Pairing of 10 active electrons in Hückel levels of a truncated icosahedron: quasi-spin bounds

Above a frozen core, the model keeps four levels (h_u, t_1u, t_1g, h_g) at ε = 0, 0.76, 1, 1.92 (in model units), with room for Ω = 5, 3, 3, 5 time-reversed pairs. All 10 electrons are paired (seniority 0). With p_j pairs in level j, and S₊ = Σ S_j₊ creating a pair in any state,
H = 1.52 p₂ + 2 p₃ + 3.84 p₄ − G S₊S₋, G = 0.1.
Bound the lowest energy E in this sector.

Bounds are rounded outwards (lower ones down, upper ones up), and the terms that go into them to the safe side. Gaps come from the printed numbers, unless stated otherwise.

The levels are quasi-spins 5/2, 3/2, 3/2, 5/2, with S_j₊S_j₋ = p_j(Ω_j − p_j + 1). The Fermi sea p = (5, 0, 0, 0) gives E ≤ 0 − 0.1·(5·1) = −0.5. The total quasi-spin is ≤ 8, so its Casimir gives S₊S₋ ≤ 5·12 = 60 and E ≥ 0 − 0.1·60 = −6. The state φ that attains 60 fills each level to 5/16, and has energy (5/16)·29.76 − 6 ≤ 3.300.

Schur complement. The state φ draws 5 of 16 places without replacement, so its energy variance is (5·11/15)·[92.6592/16 − (29.76/16)²] ≤ 8.5492. Orthogonal to φ the quasi-spin is ≤ 7, so S₊S₋ ≤ 4·11 and H ≥ 0 − 0.1·44 = −4.4. The lower root of (3.3 − E)(−4.4 − E) = 8.5492 gives E ≥ −5.385.

Barta. No off-diagonal element of H is positive, so E is at least the least local energy Hψ/ψ of any ψ > 0. With the amplitude Π x_j^p_j on each placement of the 5 pairs, Hψ/ψ = Σ 2ε_j p_j − G[5 + (Σ p_j/x_j)(Σ (Ω_j − p_j) x_j)]. For x = 1, 0.3346, 0.2767, 0.1664, the five lowest of the 48 fillings p and the highest are
(0, 0, 0, 5): 19.2 − 0.1·(5 + 30.0481·6.8339) ≥ −1.835
(5, 0, 0, 0): 0 − 0.1·(5 + 5·2.6659) ≥ −1.833
(0, 3, 2, 0): 8.56 − 0.1·(5 + 16.194·6.1087) ≥ −1.833
(0, 2, 3, 0): 9.04 − 0.1·(5 + 16.8194·6.1666) ≥ −1.832
(0, 0, 1, 4): 17.36 − 0.1·(5 + 27.6525·6.7236) ≥ −1.733
(3, 0, 0, 2): 7.68 − 0.1·(5 + 15.01924·4.3331) ≥ 0.672
So E ≥ −1.835.

Two-level pieces. Write H as a sum of three pieces, each with one step of the spectrum and a share of G, so that E is at least the sum of their minima. With q pairs above level k, a piece is tridiagonal in q, for two quasi-spins that Perron–Frobenius makes maximal.
k | piece | quasi-spins | q | lowest ≥
1 | 1.52 q − 0.078 S₊S₋ | 5/2, 11/2 | 0 to 5 | −1.1357
2 | 0.48 q − 0.017 S₊S₋ | 4, 4 | 0 to 5 | −0.4653
3 | 1.84 q − 0.005 S₊S₋ | 11/2, 5/2 | 0 to 5 | −0.1774
Piece 1 has diagonal (−0.39, 0.038, 0.778, 1.83, 3.194, 4.87) and off-diagonal −0.078·(√55, √160, √243, 16, √175). Shifted by 1.1357, its pivots are 0.746, 0.725, 0.571, 0.376, 0.191, 0.45 > 0.
Piece 2 has diagonal (−0.34, 0.004, 0.416, 0.896, 1.444, 2.06) and off-diagonal −0.017·(√160, √280, 18, √280, √160). Shifted by 0.4653, its pivots are 0.125, 0.100, 0.0742, 0.100, 1.10, 2.5 > 0.
Piece 3 has diagonal (−0.175, 1.655, 3.505, 5.375, 7.265, 9.175) and off-diagonal −0.005·(√175, 16, √243, √160, √55). Shifted by 0.1774, its pivots are 0.00240, 0.00948, 3.01, 5.55, 7.44, 9.4 > 0.
Summing all three, E ≥ −1.779.

Cauchy–Schwarz. With weights w = 0.46, 0.23, 0.17, 0.14 of sum 1, S₊S₋ ≤ Σ S_j₊S_j₋/w_j, so H ≥ Σ f_j(p_j) with convex f_j:
f₁ = −(0.1/0.46) p(6 − p), increments −1.087, −0.652, −0.217, 0.217, 0.652
f₂ = 1.52 p − (0.1/0.23) p(4 − p), increments 0.216, 1.085, 1.955
f₃ = 2 p − (0.1/0.17) p(4 − p), increments 0.235, 1.412, 2.588
f₄ = 3.84 p − (0.1/0.14) p(6 − p), increments 0.269, 1.697, 3.126, 4.554, 5.983
The 5 smallest increments end at 0.217 (next: 0.235) and give p = (4, 1, 0, 0), so E ≥ −1.7392 + 0.2156 + 0 + 0 ≥ −1.524.

The projected BCS state (S₁₊ + 0.22 S₂₊ + 0.16 S₃₊ + 0.081 S₄₊)⁵|0⟩/5! has a squared norm of about 2.57, the t⁵ coefficient of (1 + t)⁵ (1 + 0.0484 t)³ (1 + 0.0256 t)³ (1 + 0.006561 t)⁵. It has ⟨p⟩ ≈ 4.27, 0.409, 0.225, 0.0990 and, from unrounded values, Σ 2ε_j⟨p_j⟩ ≤ 1.45162 and ⟨S₊S₋⟩ ≥ 25.78475, so E ≤ 1.45162 − 0.1·25.78475 ≤ −1.1268. Barta's least and greatest local energies Hψ/ψ for a converged ψ > 0 (48 components, 10 ms) give −1.1525 ≤ E ≤ −1.1524, with ⟨p⟩ ≈ 4.28, 0.391, 0.230, 0.100. That upper bound is a gain of 0.6524 on the sea, of which this projected state misses 3.9%.

The column G = 0.1 gives the gap from each lower bound above to −1.1524, as a share of that gain. The other two use their own gains, and retuned, unrounded bounds.
method | G = 0.025 | G = 0.1 | G = 0.4 | time
Casimir | 7636% | 743% | 57% | <1 ms
Schur | 10306% | 649% | 24% | <1 ms
Barta | 341% | 105% | 3.0% | 30 ms
two-level pieces | 68% | 96% | 3.5% | 20 ms
Cauchy–Schwarz | 0.25% | 57% | 41% | 40 ms